Second-order perturbation theory made rigorous: a lower bound on the ³P° energy of Br²⁹⁺

In Br²⁹⁺, N = 6 electrons move around a fixed nucleus of charge Z = 35. In atomic units their nonrelativistic Hamiltonian is H = Σ h_i + Σ 1/r_ij, with h = −½∇² − Z/r and the second sum over the 15 pairs. We bound E, the lowest energy with total spin S = 1, orbital angular momentum L = 1 and odd parity, in the continuum and not just in a basis set. H conserves those and the z components of S and L, so we fix them all. States and levels of H always mean those of this sector. Working is shown rounded, but the final bounds have been verified in interval arithmetic from the exact integrals. Bounds on E are rounded outwards, and the windows between them come from the printed numbers. Some other working uses unrounded values, so its last digits may not match, and a number printed as zero may only be small.

Shells and pairs
The levels of h are −Z²/2n², which is −612.5 for the K shell (1s) and −153.125 for the L shell (2s and 2p). Call everything orthogonal to them external, or X. There h ≥ −Z²/18 = −68.1. The lowest occupation of the shells is K²L⁴, with a one-electron energy of −(3/2)Z² = −1837.5. Its only ³P° term comes from the configuration 1s² 2s 2p³. Call it Φ. Here are the hydrogenic pair states ψ, with the mean number of pairs that Φ has in each. The last column is the squared norm of the part of ψ/r₁₂ in which both electrons are external.
pair | number | ⟨r₁₂⟩ | ⟨1/r₁₂⟩ | both external
1s² ¹S | 1 | 0.06250 | 21.88 | 235
1s2s ¹S | 1/2 | 0.1763 | 8.114 | 44.5
1s2s ³S | 3/2 | 0.1789 | 6.578 | 1.21
1s2p ¹P° | 3/2 | 0.1460 | 9.095 | 23.1
1s2p ³P° | 9/2 | 0.1538 | 7.900 | 5.37
2s² ¹S | 0 | 0.2419 | 5.264 | –
2s2p ¹P° | 1/2 | 0.1922 | 6.699 | 15.7
2s2p ³P° | 5/2 | 0.2545 | 4.648 | 1.95
2p² ¹S | 2/3 | 0.1952 | 7.588 | 40.2
2p² ³P | 3/2 | 0.2062 | 5.742 | 4.42
2p² ¹D | 5/6 | 0.2018 | 6.480 | 15.7
The pairs 2s² ¹S and 2p² ¹S have the same symmetry. The element between them is 0.05393 for r₁₂.

The upper bound
Summed over the pairs, the repulsion is 21.88 + (1/2)·8.114 + (3/2)·6.578 + (3/2)·9.095 + (9/2)·7.900 + (1/2)·6.699 + (5/2)·4.648 + (2/3)·7.588 + (3/2)·5.742 + (5/6)·6.480 = 119.0, so the hydrogenic state has the energy −1718.5. With Z − q in place of Z in its orbitals, it has −(3/2)(Z² − q²) + 3.401(Z − q). That is least at q = 1.13, and gives E ≤ −1720.3. Hydrogenic orbitals with the separate charges 34.6 for 1s, 33.4 for 2s and 32.3 for 2p, made orthogonal in order of n, give E ≤ −1721.7.

Floors under the other states
Bazley's inequality says that 1/r₁₂ ≥ Π(Π r₁₂ Π)⁻¹Π for any projector Π on pair states. For each pair we may choose Π according to where the other electrons are, since that commutes with everything that acts on the pair. Take Π to project on the KK, KL or LL pair states, whichever makes the number of K electrons 2. The resulting Hamiltonian conserves the occupation of the shells. With two K electrons, each pair within the K and L shells keeps a repulsion of 1/⟨r₁₂⟩. The exception is 2s² ¹S with 2p² ¹S, whose 2 × 2 matrix has to be inverted. That gives them 4.406 and 5.459, with −1.217 between them. All other pairs keep nothing.

In K²L³X, the K and L electrons must have spin 1/2 or 3/2. Of such terms, 1s² 2s² 2p with 1s² 2p³ ²P° keeps the least repulsion, 16.00 + 5.672 + 3·5.590 + (1/2)·6.852 + (3/2)·6.504 + 4.406 + (1/2)·5.203 + (3/2)·3.930 = 64.5 in 1s² 2s² 2p, likewise 70.6 in 1s² 2p³, and −1.0 between them. The lower eigenvalue of that matrix is 64.4. In the same way, each other occupation that occurs in the sector has a floor under its energy.
occupation | one-electron energy ≥ | lowest term | repulsion kept | floor
K²L³X | −1752.4 | 1s² 2s² 2p with 1s² 2p³ ²P° | 64.4 | −1688.1
K²L²X² | −1667.4 | 1s² 2s² with 1s² 2p² ¹S | 42.6 | −1624.8
KL⁵ | −1378.1 | – | 0 | −1378.1
KL⁴X | −1293.1 | – | 0 | −1293.1
KL³X² | −1208.0 | – | 0 | −1208.0
L⁶ | −918.8 | – | 0 | −918.8
L⁵X | −833.7 | – | 0 | −833.7
L⁴X² | −748.6 | – | 0 | −748.6
Of the remaining occupations that symmetry doesn't rule out, K²LX³ has the lowest floor, −1555.1.
Φ itself keeps a repulsion of 94.2, for an energy of −1743.3. So far, then, E ≥ −1743.3.

Treating Φ exactly
We needn't give up any repulsion in Φ. Let μ = ⟨Φ|H|Φ⟩ = −1718.5, and let R = (H − μ)Φ be the residual. Divide the states orthogonal to Φ into parts, such that H is at least the operator that equals μ + g_c on part c, and let w_c be the squared norm of R in that part. For a state aΦ + Σ χ_c, completing the square in each χ_c gives
⟨H − μ + x⟩ ≥ x|a|² + Σ [2 Re(a⟨χ_c|R⟩) + (x + g_c)|χ_c|²] ≥ [x − Σ w_c/(x + g_c)]|a|².
So E ≥ μ − x whenever every x + g_c is positive and x ≥ Σ w_c/(x + g_c). This is the Feshbach–Schur, or Löwdin, bound. Each gap g_c is a floor less μ.

Since Φ is an eigenstate of Σ h_i, R is just the part of (Σ 1/r_ij)Φ that is orthogonal to Φ. Its weight in K²L²X² is (1/2)·15.7 + (5/2)·1.95 + (2/3)·40.2 + (3/2)·4.42 + (5/6)·15.7 = 59.3. Its weight in K²L³X can be estimated from the spherical mean Y(r) of the potential that an outer electron feels from the others. The external part of Y times its orbital has a squared norm of ⟨Y²⟩ less the part within K and L, which is 1204 − 1057 = 147 for 2s and 1390 − 1252 = 138 for 2p. That adds up to 560 over the outer electrons, and with exchange and the other moves it is 466. Its whole squared norm is the variance σ² = 980, and the lowest gap is g = 30.4. Temple's inequality would give x = σ²/g = 32.2. Our inequality with a single part needs x(x + 30.4) = 980, or x = 19.6. But not all of R lies at the lowest floor. With one part for each occupation, x = 12.2:
part | weight w | gap g | w/(x + g)
K²L³X | 466 | 30.4 | 10.9
K²L²X² | 59.3 | 93.7 | 0.6
KL⁵ | 23.2 | 340.3 | 0.1
KL⁴X | 106 | 425.4 | 0.2
KL³X² | 82.9 | 510.5 | 0.2
L⁶ | 0.714 | 799.7 | 0.0
L⁵X | 7.66 | 884.8 | 0.0
L⁴X² | 235 | 969.9 | 0.2

Step 1
We can divide a part further by the hydrogenic shell n of its external electrons, counting the continuum as n = ∞. Beyond shell n, each has h ≥ −Z²/2(n + 1)². At each step we try separating the next shell wherever we can, as far as n = 4 for one external electron and n = 3 for two.

Fixing the angular momentum l of a lone external electron fixes the parity of the others and limits their L, which can rule out their lowest term. In each part of K²L³X that isn't yet divided by l, we try separating the l with the most weight among those that would raise the floor.

The Hamiltonian H′ behind the floors discards D = H − H′ ≥ 0, whose mean in Φ is Δ = 119.0 − 94.2 = 24.8. With P = |Φ⟩⟨Φ|, our bound amounts to dropping (1 − P)D(1 − P). If we drop (1 − τP)D(1 − τP) instead, R is multiplied by τ, and Φ loses (1 − τ)²Δ. Writing s = Σ w_c/(x + g_c), the condition becomes x ≥ (1 − τ)²Δ + τ²s, which at the best τ is x ≥ sΔ/(s + Δ).

Of the seven divisions that we try, we list the best two.
try | x falls by
separate n = 3 in K²L³X | 2.6
separate l = 1 in K²L³X | 0.3
use the discarded repulsion | 3.6
So we use the discarded repulsion. Then x = 8.6, with s = 13.2.

Step 2
Of the seven divisions that we try, we list the best three.
try | x falls by
separate n = 3 in K²L³X | 1.5
separate l = 1 in K²L³X | 0.2
separate n = 3 in K²L²X² | 0.1
So we separate n = 3 in K²L³X. Then x = 7.2, with:
part | weight w | gap g | w/(x + g)
K²L³X with n = 3 for X | 155 | 30.4 | 4.1
K²L³X with n ≥ 4 for X | 310 | 60.2 | 4.6

Step 3
The floors don't need any repulsion in Φ. So where Π would put a pair's electron back in the L shell to make K²L⁴, we can instead project on pairs with that electron in shell n = 3. The largest eigenvalue of r₁₂ is under 13.62/Z with a K partner and 16.81/Z with an L partner, so that shell's floor in K²L³X rises by 35(2/13.62 + 3/16.81) = 11.4. But Φ then keeps only its KK repulsion, so Δ grows to 103.0.

Of the eight divisions that we try, we list the best three.
try | x falls by
separate l = 1 in K²L³X with n = 3 for X | 0.1
separate n = 4 in K²L³X | 0.3
separate n = 3 in K²L²X² | 0.1
let the n = 3 electron of K²L³X feel the repulsion | −1.1
So we separate n = 4 in K²L³X. Then x = 6.8, with:
part | weight w | gap g | w/(x + g)
K²L³X with n = 4 for X | 44.0 | 60.2 | 0.7
K²L³X with n ≥ 5 for X | 266 | 74.0 | 3.3

Step 4
Of the eight divisions that we try, we list the best three.
try | x falls by
separate l = 1 in K²L³X with n = 3 for X | 0.1
separate l = 1 in K²L³X with n ≥ 5 for X | 0.0
separate n = 3 in K²L²X² | 0.1
let the n = 3 electron of K²L³X feel the repulsion | −0.9
We keep a try only if it lowers x by at least 0.2, before rounding. Here none does, so we stop.

The proof
Take x = 6.9. The lowest gap of any state is 30.4, so every x + g_c is positive, and Σ w_c/(x + g_c) = 155.45/37.299 + 44.021/67.074 + 266.06/80.855 + 59.260/100.57 + 23.249/347.24 + 105.87/432.31 + 82.945/517.38 + 0.71394/806.61 + 7.6565/891.68 + 234.69/976.75 = 9.43. With Δ = 24.80, that makes sΔ/(s + Δ) = 6.83 ≤ x. So E ≥ μ − 6.9, with μ ≥ −1718.5.

Result
−1725.4 ≤ E ≤ −1721.7. The window of 3.7 is 3.1% of the hydrogenic state's repulsion, where Bazley's inequality alone left 21.6.